Jaynes–Cummings–Hubbard model on the three-dimensional Lieb lattice at filling 1

Each site of the infinite three-dimensional Lieb lattice (A sites at the corners of cubes and B sites on their edges) holds any number of photons a, and one two-level atom with lowering operator σ, so that n = a†a + σ†σ counts excitations. An A site (1/4 of all) has 6 neighbours, and a B site has 2 neighbours.
H = −Σ_⟨ij⟩ K_ij + Σ u_i, with K_ij = a_i†a_j + h.c. and u = −15σ†σ − 30(a†σ + σ†a).
Bound e, the lowest energy per site at mean density ⟨n⟩ = 1.

Bounds and percentage ranges are rounded outwards (lower ends down, upper ends up), and the tail's coefficients down. Gaps and other percentages come from the printed numbers.

Anderson's bound writes H as a sum of overlapping cluster Hamiltonians h, each at least its lowest level. A chemical potential handles the density: replacing u by v = u + 26n shifts e by 26. Each h conserves N = Σ n, so small N can be diagonalized (levels at or near the minimum are rounded down, to certified floors). For the tail of large N, h is bounded by a sum of one-site floors, since ±K_ij ≤ n_i + n_j, and a tangent to the lower polariton, −15/2 − √(225/4 + 900n), gives u ≥ −2809/91 − (900/91)n.
A bond, from A to B, has h = −K₁₂ + (1/6)v₁ + ½v₂. For N = 0…7 the lowest levels are 0, −6.262, −8.3995, −6.445, −4.041, −1.393, 1.417, 4.346. For whole n the floor is (460/273)n − 5.1447 ≥ 1.6n − 5.1447 on A and (642/91)n − 15.435 ≥ 1.6n − 15.435 on B, so h ≥ 1.6N − 20.5797, which is at least −7.7797 from N = 8 on. So e ≥ −26 + 3/2 × (−8.3995) ≥ −38.600.

Trial states bound e from above. The best Gutzwiller product of one-site states that was found has n = 1 on A, and n = 1 on B. On-site energy −38.423 and hopping 0 give e ≤ −38.423. Products of clusters of 2 and 1 sites, holding 1/6 of the bonds, give −38.433. Those of 4 sites, holding 1/2 of the bonds, give −38.452. A pair gas starts from n = 1 everywhere, each site in its lowest state, with energy −38.423. Exciting a bond to the normalized first-order correction to its two sites costs Δ = 26.35, with matrix element τ = 1.016. Let ψ be the square root of a distribution that excites disjoint bonds with weight y² each, y = 0.038. As ψ ≥ 0 and no off-diagonal element of H is positive, other hops can be dropped, and a bond that is excited with probability w adds at most w(Δ − 2τ/y). The monomer–dimer recursion gives w ≥ 0.001429. With 3/2 bonds per site that adds at most −0.058, so e ≤ −38.481.

In the table, a cluster's bonds first have equal weights within a class, each with its share of its ends. Then each u, n and bond gets its own weight. The chemical potential is optimized for every entry. Sectors up to the listed N are certified one by one, on symmetric states, which hold the lowest level by Perron–Frobenius. An asterisk means that the tail's floor is reached, so a higher N could do better. Gaps from the reweighted bounds to −38.481 are relative to T = 0.115, the size of the retained hopping energy in the pair gas.
clusters | sites | N ≤ | states in the largest sector | e ≥ (equal) | e ≥ (reweighted) | gap | seconds
bonds | 2 | 18 | 72 | −38.600 | −38.600 | 103% | 0.3
pairs of adjacent bonds | 3, 3 | 26 | 1379 | −38.546 | −38.523* | 37% | 6

For the pairs of adjacent bonds, leaving the weights of n, of u or of the bonds unoptimized gives −38.541, −38.544 or −38.537. With all weights free, also making equivalent sites agree on every P(n) up to n = 4 gives −38.522. Thus −38.522 ≤ e ≤ −38.481, and the Gutzwiller bound is too high by 50% to 87% of T.

With the hopping scaled by s, using reweighted pairs of adjacent bonds (the Gutzwiller bound stays at −38.423):
s | e ≥
1/4 | −38.430
1/2 | −38.448
3/4 | −38.478
5/4 | −38.583 (limited by the tail)
3/2 | −38.658 (limited by the tail)
2 | −38.860 (limited by the tail)
As e is concave in s, the true hopping energy at s = 1 is at least (−38.658 + 38.481)/0.5 = −0.354 and at most (−38.481 + 38.43)/0.75 = −0.068.